Borromean windows of AABC and its parts, in Morse wells

Particles move in the three-dimensional continuum at zero total momentum, with H = Σkᵢpᵢ² + gΣxᵢⱼ v(rᵢⱼ), p = −i∇ and v(r) = exp(−2r) − exp(−r). Here k = ħ²/2m is 1/4 for A, 1/3 for B and 1 for C, and x is 0 for AA, 1 for AB, 2.1 for AC and 1.1 for BC. Like particles are bosons. For AAB, AAC, ABC and AABC, numbered as written, bound the critical g above which H has negative spectrum. Which can be bound while none of their parts is?

Bounds are rounded outwards (lower ones down, upper ones up), which can only narrow a proved window. The table's ratios come from the printed bounds, and are also rounded outwards.

Counting nodes at zero energy shows that p² + gv first binds at g₀ ∈ [1.8283, 1.8284]. So a pair binds at g₀(kᵢ + kⱼ)/x, which is in [1.066, 1.067] for AB, [1.088, 1.089] for AC and [2.216, 2.217] for BC.
If the kinetic energy T is at least Σaᵢⱼpᵢⱼ², with each pᵢⱼ conjugate to rᵢⱼ, then H ≥ 0 for g ≤ g₀ min(a/x). The naive shares (kᵢ + kⱼ)/(number of bodies − 1) drop each pair's overall motion, and Hall and Post's (kᵢ + kⱼ)(mᵢ + mⱼ)/Σm do not. Better still, take a simplex with squared edges Dᵢⱼ, put (Dⱼₗ − Dᵢₗ)/2Dᵢⱼ of each spectator's pₗ into pᵢⱼ, match T whenever pᵢ = −pⱼ and the rest vanish, and tune D until a is nearly proportional to x. Shares and their equations are exact rationals, used unrounded, and decimals of a/x are rounded down. In the other direction, a trial state has negative energy above g = ⟨T⟩/⟨−Σxv⟩.

AAB. For AB, the naive a/x = 7/24 gives 0.533, and Hall and Post's 0.3712 gives 0.678. Edges D₁₂ = 37 and D₁₃ = 27 give p₁₂ = (p₁ − p₂)/2 and p₁₃ = (p₁ − p₃)/2 − (5/27)p₂. Matching needs
a₁₂ + 0.9390 a₁₃ ≈ 0.5
(1/4) a₁₂ + 1.0991 a₁₃ ≈ 0.5833
so T ≈ 0.002116 p₁₂² + 0.5303 (p₁₃² + p₂₃²). Now a/x ≥ 0.5302, and nothing binds up to 0.969. A Gaussian with ⟨r²⟩ ≈ (26.7, 19.4) has ⟨T⟩ ≤ 0.1230 and ⟨Σxv⟩ ≤ −0.08533, so its energy is negative from g = 1.442.

AAC. For AC, the naive a/x = 0.2976 gives 0.544, and Hall and Post's 0.3306 gives 0.604. Edges D₁₂ = 600 and D₁₃ = 601 give p₁₂ = (p₁ − p₂)/2 and p₁₃ = (p₁ − p₃)/2 + (1/1202)p₂. Matching needs
a₁₂ + 0.4983 a₁₃ ≈ 0.5
(1/4) a₁₂ + 1.2508 a₁₃ ≈ 1.25
so T ≈ 0.002215 p₁₂² + 0.9989 (p₁₃² + p₂₃²). Now a/x ≥ 0.4756, and nothing binds up to 0.869. A Gaussian with ⟨r²⟩ ≈ (19.4, 19.4) has ⟨T⟩ ≤ 0.2316 and ⟨Σxv⟩ ≤ −0.1792, so its energy is negative from g = 1.293.

ABC. For AB, AC and BC, the naive a/x = (7/24, 0.2976, 20/33) gives 0.533, and Hall and Post's (0.5104, 0.3720, 20/33) gives 0.680. Edges D₁₂ = 35, D₁₃ = 53 and D₂₃ = 65 give p₁₂ = (p₁ − p₂)/2 + (6/35)p₃, p₁₃ = (p₁ − p₃)/2 + (15/53)p₂ and p₂₃ = (p₂ − p₃)/2 + (9/65)p₁. Matching needs
a₁₂ + 0.0471 a₁₃ + 0.1307 a₂₃ ≈ 0.5833
0.1080 a₁₂ + a₁₃ + 0.4076 a₂₃ ≈ 1.25
0.4508 a₁₂ + 0.6131 a₁₃ + a₂₃ ≈ 1.333
so T ≈ 0.4694 p₁₂² + 0.9893 p₁₃² + 0.5151 p₂₃². Now a/x ≥ (0.4694, 0.4711, 0.4682), and nothing binds up to 0.856. A Gaussian with ⟨r²⟩ ≈ (15.2, 20.4, 25.8) has ⟨T⟩ ≤ 0.2239 and ⟨Σxv⟩ ≤ −0.1744, so its energy is negative from g = 1.284.

AABC. For AB, AC and BC, the naive a/x = (7/36, 0.1984, 0.4040) gives 0.355, and Hall and Post's (0.3402, 0.2480, 0.4040) gives 0.453. Edges D₁₂ = 67, D₁₃ = 60, D₁₄ = 80 and D₃₄ = 88 give p₁₂ = (p₁ − p₂)/2, p₁₃ = (p₁ − p₃)/2 − (7/120)p₂ + (1/15)p₄, p₁₄ = (p₁ − p₄)/2 + (13/160)p₂ + (7/40)p₃ and p₃₄ = (p₃ − p₄)/2 + (5/44)(p₁ + p₂). Matching needs
a₁₂ + 0.6235 a₁₃ + 0.3507 a₁₄ ≈ 0.5
(1/4) a₁₂ + 1.1951 a₁₃ + 0.1144 a₁₄ + 0.1493 a₃₄ ≈ 0.5833
(1/4) a₁₂ + 0.2034 a₁₃ + 1.3379 a₁₄ + 0.3765 a₃₄ ≈ 1.25
0.6422 a₁₃ + 0.9113 a₁₄ + a₃₄ ≈ 1.333
so T ≈ 0.005235 p₁₂² + 0.3635 (p₁₃² + p₂₃²) + 0.7646 (p₁₄² + p₂₄²) + 0.4031 p₃₄². Now a/x ≥ (0.3634, 0.3641, 0.3664), and nothing binds up to 0.664. A Gaussian with ⟨r²⟩ ≈ (17.9, 16.4, 20.7, 23.1) has ⟨T⟩ ≤ 0.3058 and ⟨Σxv⟩ ≤ −0.3078, so its energy is negative from g = 0.994.

Sums of correlated Gaussians (their number and time in brackets) give upper bounds. The last column is the critical g relative to the g at which one of the cluster's pairs first binds, so it is at most 1.
cluster | critical g ≥ | ≤, small basis | ≤, large basis | ratio
AAB | 0.969 | 1.061 (8, 0.2 s) | 1.052 (32, 2.3 s) | [0.908, 0.987]
AAC | 0.869 | 1.006 (8, 0.2 s) | 1.003 (32, 2.4 s) | [0.797, 0.922]
ABC | 0.856 | 1.023 (8, 0.2 s) | 1.004 (32, 1.3 s) | [0.802, 0.942]
AABC | 0.664 | 0.840 (10, 0.5 s) | 0.834 (48, 13 s) | [0.622, 0.783]
AAB is bound with no bound part for 1.052 < g ≤ 1.066. AAC is bound with no bound part for 1.003 < g ≤ 1.088. ABC is bound with no bound part for 1.004 < g ≤ 1.066. AABC is bound with no bound part for 0.834 < g ≤ 0.856.